Casimir inequalities for a spin-(½, ½, ½, 1) Heisenberg branched chain with four sites and one pendant spin per cell

Each cell n ∈ ℤ has spins aₙ, bₙ, cₙ and dₙ of lengths ½, ½, ½ and 1 (ħ = 1), and

H = Σₙ [aₙ·bₙ + aₙ·cₙ + cₙ·aₙ₊₁ + bₙ·dₙ].

Bound the ground-state energy per cell, e, in exact rationals by adding angular momenta.

Bounds and percentage ranges are rounded outwards (lower ends down, upper ends up), but a fraction's decimal after ≈ is rounded to the nearest. The gap and percentages come from the printed bounds.

Averaged over n, let x = ⟨aₙ·bₙ⟩, y = ⟨aₙ·cₙ + cₙ·aₙ₊₁⟩/2 and z = ⟨bₙ·dₙ⟩, so that e = x + 2y + z. A block here is two groups of spins, with one coupling inside each and one between them. The pairs in a group of total length A add up to [A(A + 1) − Σs(s + 1)]/2, and groups of lengths A ≥ B have a scalar product in [−B(A + 1), AB]. A block's lowest level, averaged over its images under the lattice's symmetries, is a linear inequality on the means, and a linear program combines these.

Single bonds give x ≥ −3/4, y ≥ −3/4 and z ≥ −1, so e ≥ −3/4 − 3/2 − 1 = −13/4 = −3.25.

Blocks of three spins:
- b₁·(a₁ + d₁) ≥ −½×(3/2 + 1), so x + z ≥ −5/4 (the last optimum had −7/4).
- c₁·(a₁ + a₂) ≥ −½×(1 + 1), so y ≥ −1/2 (was −3/4).
Then e = (x + z) + 2y ≥ −5/4 − 1 = −9/4 = −2.25. An optimal point is x = −1/4, y = −1/2, z = −1. Such blocks of four, five or six gain nothing in x, y and z alone.

All two-group blocks of up to six among seven consecutive spins (ordered a₁, b₁, c₁, d₁, a₂, …), with 18 unknowns, stay at −9/4.

From above, take products of blocks in which two groups at full length are coupled to their least total spin. The projection theorem gives the moments, and a bond between blocks has their product. Periods of 1 and 2 cells were searched.
- Single spins, repeated every cell: point a₁, d₁ up and b₁, c₁ down. Then x = −1/4, y = −1/4 and z = −1/2, so e ≤ −5/4 = −1.25.
- Pairs, repeated every cell: couple a₁ with c₁ to a singlet, so that ⟨a₁·c₁⟩ = −3/4; couple d₁ with b₁ to total spin ½, pointing up, so that ⟨b₁·d₁⟩ = −1, ⟨dᶻ₁⟩ = 2/3 and ⟨bᶻ₁⟩ = −1/6. Then x = 0, y = (−3/4 + 0)/2 = −3/8 and z = −1, so e ≤ −7/4 = −1.75.
- Up to five spins, repeated every two cells: couple a₁ + d₁ (spin 3/2) with b₁ to total spin 1, pointing up, so that ⟨a₁·b₁⟩ = −5/12, ⟨b₁·d₁⟩ = −5/6, ⟨aᶻ₁⟩ = 5/12, ⟨dᶻ₁⟩ = 5/6 and ⟨bᶻ₁⟩ = −1/4; couple c₁ + c₂ (spin 1) with a₂ to total spin ½, pointing down, so that, for example, ⟨c₁·a₂⟩ = −1/2, ⟨cᶻ₁⟩ = −1/3 and ⟨aᶻ₂⟩ = 1/6; couple d₂ with b₂ to total spin ½, pointing up, so that ⟨b₂·d₂⟩ = −1, ⟨dᶻ₂⟩ = 2/3 and ⟨bᶻ₂⟩ = −1/6. Then x = (−5/12 − 1/36)/2 = −2/9, y = (−2×5/36 − 2×1/2)/4 = −23/72 and z = (−5/6 − 1)/2 = −11/12, so e ≤ −16/9 ≈ −1.7778.

Numerically, locally translation-invariant density matrices on 10 spins certify e ≥ −2.051 (1 s for the best cluster tried), and a matrix-product state of bond dimension 32 certifies e ≤ −2.018 (0.7 s). The gap between the rational bounds −9/4 and −16/9 is 0.472, about 23% of |e| ≈ 2.018. By the numerical bounds, the rational lower bound's own error is 42 to 50% of that gap.

The matrix-product state has x = −0.245, y = −0.417 and z = −0.939 (uncertified). Its excess over −9/4 is the sum of each inequality's slack times its multiplier:

inequality | slack | multiplier | product
x + z ≥ −5/4 | 0.066 | 1 | 0.066
y ≥ −1/2 | 0.083 | 2 | 0.166

These products, from the rounded means, add up to 0.232.